Temple's bound for H₈⁷⁺ as a piece of the simple cubic lattice

Nuclei 1–8, each of charge 1, are fixed at (0,0,1), (1,0,0), (1,0,1), (1,1,0), (1,1,1), (2,0,0), (2,0,1) and (2,1,1), in units of 4. An electron in ℝ³, at distances r₁, …, r₈ from them, has H = −½Δ − 1/r₁ − … − 1/r₈ in atomic units. We enclose its ground energy E from a trial function's mean ⟨H⟩ and variance σ².

Bounds are rounded outwards (lower ones down, upper ones up), and gaps come from the printed numbers. Each basis's ⟨H⟩ and Eckart's numerator are rounded up, and ρ and Eckart's denominator down.

The point group Cs makes the sites within {2,5} and {6,8} equivalent. The distances, which the sums use unrounded, are
site | to 1 | to 2 | to 3 | to 4 | to 5 | to 6 | to 7 | to 8 | others' charge/distance, summed | ⟨H⟩ in its 1s orbital
1 | 0 | 5.66 | 4 | 6.93 | 5.66 | 8.94 | 8 | 8.94 | 1.10 | −1.60
2 | 5.66 | 0 | 4 | 4 | 5.66 | 4 | 5.66 | 6.93 | 1.42 | −1.92
3 | 4 | 4 | 0 | 5.66 | 4 | 5.66 | 4 | 5.66 | 1.53 | −2.03
4 | 6.93 | 4 | 5.66 | 0 | 4 | 5.66 | 6.93 | 5.66 | 1.32 | −1.82
6 | 8.94 | 4 | 5.66 | 5.66 | 6.93 | 0 | 4 | 5.66 | 1.29 | −1.79
7 | 8 | 5.66 | 4 | 6.93 | 5.66 | 4 | 0 | 4 | 1.37 | −1.87

The ground state has no node, so the group leaves it unchanged, and all trial functions below are invariant too. If ρ is at most the next level of that symmetry, then ⟨(H−E)(H−ρ)⟩ ≥ 0, so E ≥ ⟨H⟩ − σ²/(ρ − ⟨H⟩) once ⟨H⟩ < ρ. Birman–Schwinger with N Sturmian shells on each of the 8 sites and a bounded tail certifies these floors under the first three such levels:
N | lowest | second | third | time
2 | −5.56 | −5.56 | −5.56 | 70 ms
4 | −2.90 | −2.89 | −2.89 | 0.1 s
6 | −2.25 | −2.16 | −2.16 | 0.6 s
8 | −2.16 | −2.01 | −2.00 | 3.2 s
9 | −2.140 | −1.986 | −1.967 | 6.4 s
So take ρ = −1.99.

As a first trial function u, add up
−e^(−0.06r₁²) + e^(−0.5r₁²);
e^(−0.06rᵢ²) + 7e^(−0.5rᵢ²) for i = 2,5;
3e^(−0.06r₃²) + 20e^(−0.5r₃²);
2e^(−0.5r₄²);
2e^(−0.5rᵢ²) for i = 6,8;
5e^(−0.5r₇²).
With T = −½Δ and V = T − H, normalized u has ⟨T⟩ = 0.3264, ⟨V⟩ = 2.3379, ‖Tu‖² = 0.356, 2⟨Tu,Vu⟩ = 2.022 and ⟨V²⟩ = 6.027. So ⟨H⟩ is in [−2.0115, −2.0114] and σ² = ‖Hu‖² − ⟨H⟩² ≈ 0.356 − 2.022 + 6.027 − 4.046, from unrounded integrals, is at most 0.316, which gives E ≥ −2.0115 − 0.316/0.0214 ≥ −16.8.

Now give each site Gaussians with exponents 0.012×2.5ʲ, j = 0–31 for s, 1–10 for p, 1–6 for d and 2–4 for f, and keep their combinations of that symmetry; the interval integrals take 83 s. Temple uses the Ritz vector, and Lehmann's bound is Temple's maximized over the basis, which grows in j or in angular momentum, whichever gives the smaller σ². The split is the percentage of σ² within 0.15 of a site, from 0.15 to 1.5, and beyond 1.5 (uncertified).
basis | size | ⟨H⟩ | σ² ≤ | split | Temple | Lehmann | its gap/(−E)
s, j≤3 | 24 | −2.002 | 0.212 | 28/49/23 | −19.67 | −18.99 | 801%
sp, j≤3 | 66 | −2.062 | 0.148 | 34/53/13 | −4.12 | −3.87 | 85%
spd, j≤3 | 132 | −2.072 | 0.143 | 36/53/11 | −3.82 | −3.49 | 67%
spd, j≤6 | 258 | −2.117 | 0.150 | 85/15/<1 | −3.30 | −2.88 | 36%
spd, j≤10 | 338 | −2.120 | 0.0337 | 98/1/1 | −2.38 | −2.34 | 10%
spd, j≤15 | 368 | −2.1202 | 0.00389 | 91/1/8 | −2.151 | −2.149 | 1.4%
spd, j≤20 | 398 | −2.12023 | 0.000695 | 52/6/42 | −2.1256 | −2.1252 | 0.23%
spd, j≤25 | 428 | −2.12023 | 0.000376 | 12/10/78 | −2.1232 | −2.1227 | 0.12%
spdf, j≤25 | 518 | −2.120405 | 5.76×10⁻⁵ | 66/9/25 | −2.12085 | −2.12082 | 0.020%
spdf, j≤31 | 554 | −2.120405 | 2.34×10⁻⁵ | 15/23/62 | −2.12059 | −2.12056 | 0.0073%
In the last row Temple's bound is 2.34×10⁻⁵/0.130 ≈ 0.00018 under ⟨H⟩, and beats the Sturmian floor −2.140.

Raising the top exponent from 114 to 11176 divides σ² by 8.7 and lifts Temple's bound by 0.23, while the unrounded ⟨H⟩ moves by 1×10⁻⁵. A missing cusp costs variance in proportion to (charge × ψ)² at the site. The best ψ has |ψ| = 0.020 at {1}, |ψ| = 0.16 at {2,5}, |ψ| = 0.36 at {3}, |ψ| = 0.072 at {4}, |ψ| = 0.053 at {6,8} and |ψ| = 0.11 at {7}, which, counting every site, predicts shares of <1%, 25%, 63%, 3%, 3% and 6%; within 0.15 of the sites, the row spd, j≤10 has <1%, 26%, 63%, 2%, 3% and 6%. In the row spd, j≤6, Lehmann's vector cuts Temple's error, measured from −2.120405, 1.6-fold although only 93% of it is the wanted state; 3% is the last row's second Ritz state, at −1.95.

Leaving out some of the 554 functions moves the two unrounded bounds as follows:
left out | ⟨H⟩ rises by | Lehmann falls by
j>10 | 1.1×10⁻⁵ | 0.21
exponents up to 0.03 | 2.5×10⁻⁷ | 5.0×10⁻⁶
p | 0.0027 | 0.043
d | 0.0026 | 0.019
f | 0.00017 | 0.0018
those on {1} | 0.00011 | 0.0011
those on {2,5} | 0.012 | 0.028
those on {3} | 0.027 | 0.052
those on {4} | 0.0013 | 0.0035
those on {6,8} | 0.0014 | 0.0048
those on {7} | 0.0026 | 0.0062

The second level's floor from N = 6, −2.16, is under E itself and can't serve as ρ. With ρ = −2.01 from N = 8, Temple's last gap would be 0.00021 in place of 0.00018. Lehmann's method can't use the third floor, −1.97, as the second Ritz value, −1.950, isn't clearly under it. By Eckart's inequality, at most (⟨H⟩ − E)/(ρ − E) ≤ 0.00016/0.130 ≤ 0.0013 of the last Ritz vector's squared norm lies outside the true state. Altogether −2.12056 ≤ E ≤ −2.120405.